Chiral 3-state clock chain, with J₁, J₂, J₃ and D₃

An infinite chain has angles φ that are multiples of 120°. The energy is the sum over i of w = J₁·2cos(φᵢ − φᵢ₋₁) + J₂·2cos(φᵢ − φᵢ₋₂) + J₃·2cos(φᵢ − φᵢ₋₃) + D₃·2cos(φᵢ − φᵢ₋₃ − 120°). Bound the least energy per site, E₀, over all sequences, for (J₁, J₂, J₃, D₃) = (−2, 2, −1, 2), (−3, 3, −2, −1) and (−1, −2, 2, 2).

Only the turns φᵢ − φᵢ₋₁ matter. Write each as a digit, in units of 120°. A sequence is a walk v → v′ on 9 states, the last two symbols, and w(x) is the cost of appending x. For any function u, u(v′) − u(v) telescopes, so E₀ ≥ min [w + u(v′) − u(v)] over all steps. Any cycle's mean cost is an upper bound, and the best u reaches the minimum mean cycle.

For (−2, 2, −1, 2), no step is cheaper than appending 0 to 12, so E₀ ≥ −4 − 2 − 2 − 2 = −10. Howard's policy iteration chooses one step p from each state, at first the cheapest. It keeps the best cycle, reroutes the states that miss it, and solves u(v) = w − (cycle mean) + u(v′) along p. The next round takes the steps of least w + u(v′). The table gives each round's p, after rerouting, and its u.

v | w(0) | w(1) | w(2) | p₁ | u₁ | p₂ | u₂ | p₃ | u₃
00 | −4 | 5 | −1 | 0 | 0 | 0 | 0 | 2 | 9/5
01 | −1 | −1 | 2 | 0 | 3 | 1 | 0 | 1 | 0
02 | −7 | 2 | 5 | 0 | 0 | 0 | 0 | 0 | −9/5
10 | 5 | −1 | −4 | 2 | 0 | 2 | 0 | 2 | −6/5
11 | −7 | −4 | 11 | 0 | −3 | 0 | −3 | 0 | −18/5
12 | −10 | 11 | −1 | 0 | −3 | 0 | −3 | 0 | −24/5
20 | −1 | −4 | 5 | 0 | 3 | 0 | 3 | 1 | 3/5
21 | −10 | 5 | 5 | 0 | −6 | 0 | −6 | 0 | −33/5
22 | −1 | 5 | −4 | 1 | 3 | 1 | 3 | 1 | 3

Gaps are relative to the full range of the energy per site, from the minimum to the maximum mean cycle, 68/5.
Round 1: repeating (0) gives E₀ ≤ −4. The worst step, 01 → 11, gives E₀ ≥ −1 − 3 − 3 = −7, a gap of 22%.
Round 2: repeating (0) gives E₀ ≤ −4. The worst step, 20 → 01, gives E₀ ≥ −4 − 3 = −7, a gap of 22%.
Round 3: repeating (10201) gives E₀ ≤ −23/5. Take u = u₃. Then no excess Δ = w + u(v′) − u(v) + 23/5 is negative:

v | u | Δ(0) | Δ(1) | Δ(2)
00 | 9/5 | 3/5 | 39/5 | 0
01 | 0 | 12/5 | 0 | 9/5
02 | −9/5 | 0 | 9/5 | 72/5
10 | −6/5 | 63/5 | 24/5 | 0
11 | −18/5 | 0 | 3/5 | 72/5
12 | −24/5 | 0 | 69/5 | 57/5
20 | 3/5 | 24/5 | 0 | 36/5
21 | −33/5 | 0 | 63/5 | 57/5
22 | 3 | 6/5 | 0 | 3/5

Δ vanishes along 02 → 20 → 01 → 11 → 10 → 02, which repeats (01102), so E₀ = (J₁ − 5J₂ + J₃ − 5D₃)/5 = −23/5. No other cycle ties. A cheapest fault, …(01102) 011102 (01102)…, pays 3/5 on 11 → 11. Now vary D₃ alone. As E₀ is concave, certificates at the crossings and limits (not shown) prove the whole table.

a ground state | E₀ | range
(001) | 2D₃ − 1 | D₃ ≤ −4/3
(01022) | (4D₃ − 13)/5 | −4/3 ≤ D₃ ≤ −6/7
(0102) | (−14 − D₃)/4 | −6/7 ≤ D₃ ≤ 6/5
(01102) | (−13 − 5D₃)/5 | D₃ ≥ 6/5

For (−3, 3, −2, −1), no step is cheaper than appending 0 to 12, so E₀ ≥ −6 − 3 − 4 + 1 = −12.

v | w(0) | w(1) | w(2) | p₁ | u₁
00 | −3 | 0 | 3 | 1 | 21/4
01 | −9 | 3 | 6 | 0 | 0
02 | −6 | 6 | 0 | 0 | 3/2
10 | 0 | 3 | −3 | 2 | 15/4
11 | −6 | −3 | 9 | 0 | 3
12 | −12 | 9 | 3 | 0 | −9/2
20 | 3 | −3 | 0 | 1 | 9/4
21 | −12 | 0 | 12 | 0 | −3
22 | −9 | 12 | −3 | 0 | −3/2

Round 1: repeating (0201) gives E₀ ≤ −21/4. Take u = u₁. Then no excess Δ = w + u(v′) − u(v) + 21/4 is negative:

v | u | Δ(0) | Δ(1) | Δ(2)
00 | 21/4 | 9/4 | 0 | 9/2
01 | 0 | 0 | 45/4 | 27/4
02 | 3/2 | 0 | 27/4 | 9/4
10 | 15/4 | 27/4 | 9/2 | 0
11 | 3 | 0 | 9/4 | 27/4
12 | −9/2 | 0 | 63/4 | 45/4
20 | 9/4 | 45/4 | 0 | 9/2
21 | −3 | 0 | 45/4 | 63/4
22 | −3/2 | 0 | 63/4 | 9/4

Δ vanishes along 02 → 20 → 01 → 10 → 02, which repeats (0102), so E₀ = (2J₁ − 4J₂ + 2J₃ − D₃)/4 = −21/4. No other cycle ties. A cheapest fault, …(0102) 20102 (0102)…, pays 9/4 on 02 → 22. Now vary D₃ alone.

a ground state | E₀ | range
(001) | 2D₃ − 1 | D₃ ≤ −5/2
(01022) | (4D₃ − 20)/5 | −5/2 ≤ D₃ ≤ −10/7
(0102) | (−22 − D₃)/4 | −10/7 ≤ D₃ ≤ 2
(0) | −4 − D₃ | D₃ ≥ 2

For (−1, −2, 2, 2), no step is cheaper than appending 0 to 20, so E₀ ≥ −2 − 4 − 2 − 2 = −10.

v | w(0) | w(1) | w(2) | p₁ | u₁ | p₂ | u₂
00 | −4 | 5 | −1 | 0 | 0 | 2 | 0
01 | 2 | −1 | −1 | 1 | 3 | 1 | 6
02 | −4 | −1 | 5 | 0 | −6 | 0 | −4
10 | −4 | −1 | 5 | 0 | 0 | 0 | 1
11 | −4 | 5 | −1 | 0 | 0 | 0 | 2
12 | 2 | −1 | −1 | 0 | 0 | 0 | 2
20 | −10 | 5 | 5 | 0 | −6 | 0 | −5
21 | 2 | 5 | −7 | 2 | −3 | 2 | 0
22 | 2 | −7 | 5 | 1 | −6 | 1 | −2

Gaps are relative to the full range, 10.
Round 1: repeating (0) gives E₀ ≤ −4. A worst step, 00 → 02, gives E₀ ≥ −1 − 6 = −7, a gap of 30%.
Round 2: repeating (200) gives E₀ ≤ −5. Take u = u₂. Then no excess Δ = w + u(v′) − u(v) + 5 is negative:

v | u | Δ(0) | Δ(1) | Δ(2)
00 | 0 | 1 | 16 | 0
01 | 6 | 2 | 0 | 0
02 | −4 | 0 | 8 | 12
10 | 1 | 0 | 9 | 5
11 | 2 | 0 | 10 | 4
12 | 2 | 0 | 2 | 0
20 | −5 | 0 | 21 | 11
21 | 0 | 8 | 12 | 0
22 | −2 | 4 | 0 | 10

Δ vanishes along 02 → 20 → 00 → 02, which repeats (002), so E₀ = J₁ − J₃ − D₃ = −5. The only other such cycle, (122), shares no state with it, so there is no residual entropy. Now vary J₂ alone.

a ground state | E₀ | range
(0) | 2J₂ | J₂ ≤ −3
(122) | J₂ − 3 | −3 ≤ J₂ ≤ −2
(002) | −5 | −2 ≤ J₂ ≤ 1
(011) | −4 − J₂ | J₂ ≥ 1